Certified bond orders and charges of 2-pyrone in the Pariser–Parr–Pople model

The molecule is C₅H₄O₂, with the SMILES O=C1C=CC=CO1. Its seven heavy atoms, numbered in that order, have one π orbital each, and the seven bonds are 1–2–…–7 and 2–7. The Hamiltonian is H = −t Σ hᵢⱼ + Σ εᵢnᵢ + U Σ nᵢ↑nᵢ↓ + Σ Vᵢⱼ(nᵢ − zᵢ)(nⱼ − zⱼ), where hᵢⱼ = Σσ (c†ᵢσ cⱼσ + h.c.) hops along a bond. Here t = 2.4 eV and U = 8 eV. The site energy εᵢ is −4 eV on oxygen 1, −10 eV on oxygen 7, and 0 elsewhere. The core charge zᵢ is 2 on atom 7, and 1 elsewhere. The geometry is idealized as flat, with bonds of 1.4 Å, regular rings and radial bonds from the rings. The last sum has each pair of atoms once. At r Å apart, Vᵢⱼ is the screened form U/(2√(1 + 0.6117r²)) rounded to 0.01 eV, which at the shortest distances gives 2.70 eV at 1.40 Å, 1.87 eV at 2.42 Å and 1.66 eV at 2.80 Å.

Consider the lowest state of this finite lattice model with eight π electrons and total spin S = Sᶻ = 0, or the equal mixture if there are several. We bound its expectation values of 12 local operators X, such as h₅₆, n₇, n₂↑n₂↓ and S₅·S₆. A bond's order is ⟨hᵢⱼ⟩/2.

Bounds are rounded outwards (lower ones down, upper ones up, after a tiny safety margin that can shift even round values). Ratios and percentages come from the printed numbers.

The Hückel levels are −11.135, −5.208, −3.794, −1.922, 1.007, 2.648 and 4.405 eV, so eight free electrons close a shell below a gap of 2.929 eV. Atom by atom, the frontier orbitals are (0.36, −0.31, −0.56, −0.13, 0.45, 0.49, −0.05) at −1.922 eV and (0.22, −0.45, −0.25, 0.56, 0.01, −0.57, 0.22) at 1.007 eV. A Lanczos vector of spin 0 over 1225 determinants shows that the lowest singlet has ⟨H⟩ ≤ −28.9295 eV, against −27.7882 eV for the best determinant found, a correlation energy of 1.1413 eV. So that singlet's ⟨X⟩ lies between the least and greatest values over all moments that obey its ceiling on ⟨H⟩, make ⟨A†B⟩ a positive semidefinite matrix, and have ⟨A†Z⟩ = 0 for Z = Σnᵢ − 8 and the total Sᶻ and S⁺. They are also invariant under spin rotations. A and B run over 1, cᵢσ, nᵢ, nᵢ↑nᵢ↓, cᵢ↑cᵢ↓ and the spins Sᵢ and the families below, together with adjoints, spin-rotated images and i ↔ j.

level | added | moments | ⟨H⟩ ≥ | room under the ceiling | room/correlation energy | seconds for all X
1 | nᵢ↓cᵢ↑ on the 7 atoms | 224 | −30.0918 | 1.1623 | 102% | 1.2
2 | c†c and cc on all 21 pairs (the D, Q and G conditions) | 854 | −29.0594 | 0.1299 | 11% | 22
3 | Sᶻᵢcⱼ↑ + S⁻ᵢcⱼ↓ on the 7 bonds; nᵢcⱼ↑ on the 7 bonds; c†ⱼ↓cᵢ↑cᵢ↓ on the 7 bonds | 1636 | −28.9960 | 0.0665 | 5.8% | 66
4 | stationarity conditions, ⟨[H, A†B]⟩ = 0, true of any eigenstate, for A and B of the form cᵢ↑ or nᵢ↓cᵢ↑ | 1699 | −28.9950 | 0.0655 | 5.7% | 84

Each end of each interval on ⟨X⟩ has its own verified certificate.

X | free electrons | level 1 | level 2 | level 3 | level 4 | trial state
h₁₂ | 1.019 | [0.44, 1.85] | [1.12, 1.57] | [1.203, 1.523] | [1.303, 1.428] | 1.387
h₂₃ | 1.207 | [0.11, 1.65] | [0.63, 1.17] | [0.702, 1.084] | [0.805, 0.976] | 0.883
h₂₇ | 0.632 | [−0.02, 1.44] | [0.54, 1.03] | [0.619, 0.966] | [0.735, 0.850] | 0.798
h₅₆ | 1.555 | [0.47, 1.91] | [1.21, 1.68] | [1.297, 1.628] | [1.344, 1.577] | 1.494
h₆₇ | 0.617 | [−0.01, 1.50] | [0.47, 0.98] | [0.544, 0.906] | [0.650, 0.802] | 0.713
h₅₆ − h₆₇ | 0.938 | [−0.72, 1.71] | [0.33, 1.12] | [0.459, 1.024] | [0.612, 0.871] | 0.781
n₂ | 0.659 | [0.39, 1.31] | [0.65, 0.97] | [0.695, 0.914] | [0.769, 0.843] | 0.796
n₇ | 1.873 | [1.31, 1.98] | [1.62, 1.87] | [1.665, 1.832] | [1.714, 1.786] | 1.759
n₂↑n₂↓ | 0.108 | [−0.01, 0.42] | [0.055, 0.185] | [0.070, 0.167] | [0.088, 0.144] | 0.113
n₇↑n₇↓ | 0.877 | [0.35, 0.98] | [0.64, 0.87] | [0.677, 0.835] | [0.718, 0.798] | 0.767
S₅·S₆ | −0.227 | [−0.69, 0.69] | [−0.47, −0.25] | [−0.441, −0.289] | [−0.426, −0.302] | −0.371
S₆·S₇ | −0.036 | [−0.52, 0.52] | [−0.133, −0.005] | [−0.111, −0.020] | [−0.101, −0.028] | −0.057

Level 2 proves that bond 5–6 has a higher order than 6–7, that the interaction lowers ⟨S₅·S₆⟩ and that atom 2 has a positive π charge. Subtracting level 4's intervals of h₅₆ and h₆₇ would give [0.542, 0.927], 1.49 times as wide as bounding the difference itself. Stationarity narrows the intervals by 18% for S₅·S₆ up to 67% for h₂₇.

A worse trial state raises the ceiling. At level 3 the interval for h₆₇ then grows like this:

ceiling raised by | room | interval | width/√room
0 | 0.0665 | [0.544, 0.906] | 1.4
0.07 | 0.1365 | [0.465, 0.983] | 1.4
0.2 | 0.2665 | [0.360, 1.083] | 1.4
1 | 1.0665 | [−0.013, 1.419] | 1.4

From the first row to the third, the width goes as the room to the power 0.50, near the ½ expected if the least energy at fixed ⟨X⟩ is quadratic in ⟨X⟩.